Is there a gap in a qubit chain with the moves 010 ↔ 100 and 101 ↔ 110?

Each site of an infinite chain has the states |0⟩, |1⟩, and H = Σhᵢ, where hᵢ acts on 3 consecutive sites as P₁ + P₂ + (1/2)P₃, with orthogonal projectors on
P₁: 2|010⟩ − |100⟩
P₂: 2|101⟩ − |110⟩
P₃: the span of |001⟩, |111⟩
Bound Δ, the infimum of the positive spectrum over all finite defects and domain walls between zero-energy states.

All bounds are rounded outwards (lower ones down, upper ones up). The percentage width comes from the printed bounds, as does the percentage after “at least”, which is rounded down.

The moves conserve the count N(1). Up to period 3, the repeating pattern on which no term acts is 0.

Upper bounds. H maps a finite defect in such patterns only to other shapes and positions of it, and any positive level among these is at least Δ (z is the Bloch phase per step, tried at ±1). A search of hundreds of defects for low levels gave these examples:
- …000 1 000… only hops, in steps of 1. On it 10H = 15 − 4z − 4z⁻¹. At z = 1 this is 7/10.
- …000 11 000… reaches more than 1000 shapes. Keeping 3, 10, 40, 200, 1000 of them, always adding the narrowest neighbour (widths up to 4, 11, 41, 201, 1001), and minimizing ⟨H²⟩/⟨H⟩, which ignores zero modes, gives Δ ≤ 0.624, 0.607224, 0.607224, 0.607224, 0.607224, the last at z = 1.

On 4 sites, h₁+h₂ splits the strings on which it acts into connected classes:
0001 (and 2 more with this spectrum): 1/2
0010 0100 1000: [[13,−4,0], [−4,10,−4], [0,−4,2]]/10, characteristic polynomial 50x³ − 125x² + 72x − 1, eigenvalues 0.0142, 0.869, 1.62
0101 0110 1001: [[16,−4,−4], [−4,2,0], [−4,0,7]]/10, characteristic polynomial 50x³ − 125x² + 63x − 4, eigenvalues 0.0740, 0.588, 1.84
1010 1100: [[8,−4], [−4,2]]/5, eigenvalues 0, 2
1011 1101 1110: [[8,−4,0], [−4,10,−4], [0,−4,7]]/10, characteristic polynomial 50x³ − 125x² + 87x − 16, eigenvalues 0.292, 0.752, 1.46
1111: 1

On 5 sites, h₁+h₂+h₃ has these lowest classes:
00001 (and 1 more with this spectrum): 1/2
00010 00100 01000 10000: [[13,−4,0,0], [−4,15,−4,0], [0,−4,10,−4], [0,0,−4,2]]/10, characteristic polynomial 100x⁴ − 400x³ + 503x² − 202x + 3, eigenvalues 0.0154, 0.813, 1.23, 1.94
00101 00110 01001 10001: [[21,−4,−4,0], [−4,7,0,0], [−4,0,15,−4], [0,0,−4,7]]/10, characteristic polynomial (2x − 1)(2x − 3)(20x² − 60x + 29), eigenvalues 1/2, (15 − 4√5)/10, 3/2, (15 + 4√5)/10
01010 01100 10010 10100 11000: [[24,−8,−4,0,0], [−8,4,0,0,0], [−4,0,15,−4,0], [0,0,−4,18,−8], [0,0,0,−8,4]]/10, characteristic polynomial 1250x⁵ − 8125x⁴ + 17175x³ − 12300x² + 1292x − 16, eigenvalues 0.0143, 0.109, 1.28, 2.28, …
01011 01101 01110 10011: [[16,−4,0,−4], [−4,10,−4,0], [0,−4,7,0], [−4,0,0,7]]/10, characteristic polynomial (10x² − 15x + 4)(10x² − 25x + 11), eigenvalues (15 − √65)/20, (25 − √185)/20, (15 + √65)/20, (25 + √185)/20
10101 10110 11001 11010 11100: [[24,−4,−8,0,0], [−4,10,0,−4,0], [−8,0,9,0,0], [0,−4,0,18,−8], [0,0,0,−8,9]]/10, characteristic polynomial 2500x⁵ − 17500x⁴ + 42725x³ − 43750x² + 18909x − 2824, eigenvalues 0.337, 0.522, 0.969, 2.34, …

A short certificate, checked exactly, is M = 0.15{h₁,h₂} + 0.1{h₂,h₃} + 0.75{h₃,h₄} + 0.15{h₁,h₃} + 0.85{h₂,h₄} + {h₁,h₄} + ΣᵢΣ_P aᵢ(P) g(P) Pᵢ ≥ 0, where h = Σg(P) P:
projector | g | a₁, a₂, a₃, a₄ | g − Σa
P₁ | 1 | 0.3, 0.2, 0.3, −0.12 | 0.32
P₂ | 1 | 0, 0.8, 0.3, −0.42 | 0.32
P₃ | 1/2 | 0.04, 0.12, 0.01, 0.01 | 0.32
The anticommutators have total weight 1 at each distance up to 3, as in H², and farther terms commute and have products ≥ 0. So the translates of M add up to at most H² − 0.32H, and Δ ≥ 0.32.

Lower bounds. Let εₘ be the least nonzero level of m consecutive terms with open ends. Terms more than 2 apart commute, so their products are ≥ 0, and ‖h‖ ≤ 1. Squaring the block and adding its translates, as Knabe did, then gives Δ ≥ (mεₘ − 2²)/(m − 2), which no length below makes positive. More flexibly, a semidefinite program makes Σᵢⱼhᵢhⱼ/(m − |i − j|) − γΣhᵢ/m + Y⊗1 − 1⊗Y ≥ 0 on the block, where Y acts on the excited states of m − 1 terms, within each class of strings that they connect. Over all translates Y cancels and only distant products are missing, so H² ≥ γH and Δ ≥ γ.
m | largest matrix | εₘ ≥ | in the class of | unknowns in Y | γ | seconds
3 | 5 | 0.0142 | 01010 | 23 | fails (≈ −0.027) | 0.02
4 | 9 | 0.0155 | 000010 | 75 | 0.576 | 0.08
5 | 14 | 0.0155 | 0000010 | 231 | 0.6052 | 0.1
6 | 28 | 0.0155 | 00000010 | 763 | 0.60681 | 0.4
7 | 48 | 0.0155 | 000000010 | 2577 | 0.607128 | 4
8 | 90 | 0.0155 | 0000000010 | – | not run | 0.09
9 | 165 | 0.0155 | 00000000010 | – | not run | 0.2

What mattered at m = 6. Each version of that inequality is limited by a worst block state (uncertified), whose products at distance 0, 1, … add up to about the best γ, in units of its energy. With Y = 0 it has 35, 17, 45, 3, <1, ≈0% of its energy on successive terms, whereas Y forces equal shares.
version | % of its energy in the leading parts of h | products by distance | γ
Y = 0 | P₁: 82, P₂: 10, P₃: 8 | 0.959, −0.390, −0.895, 0.098, 0.004, 0.0002 | none
no products beyond distance 2 | P₃: 77, P₁: 20, P₂: 3 | 0.614, 0.038, −0.154 | 0.497
full | P₃: 84, P₁: 14, P₂: 2 | 0.579, 0.042, −0.059, 0.039, 0.005, 0.001 | 0.60681

So 0.607128 ≤ Δ ≤ 0.607224, a width of 0.016% of the upper bound. The level ε₉ ≤ 0.0156, with 54, 42, 4, <1, ≈0, ≈0, ≈0, ≈0, ≈0% of its energy on successive terms, lies at least 97% below Δ: the ends put it inside the bulk gap.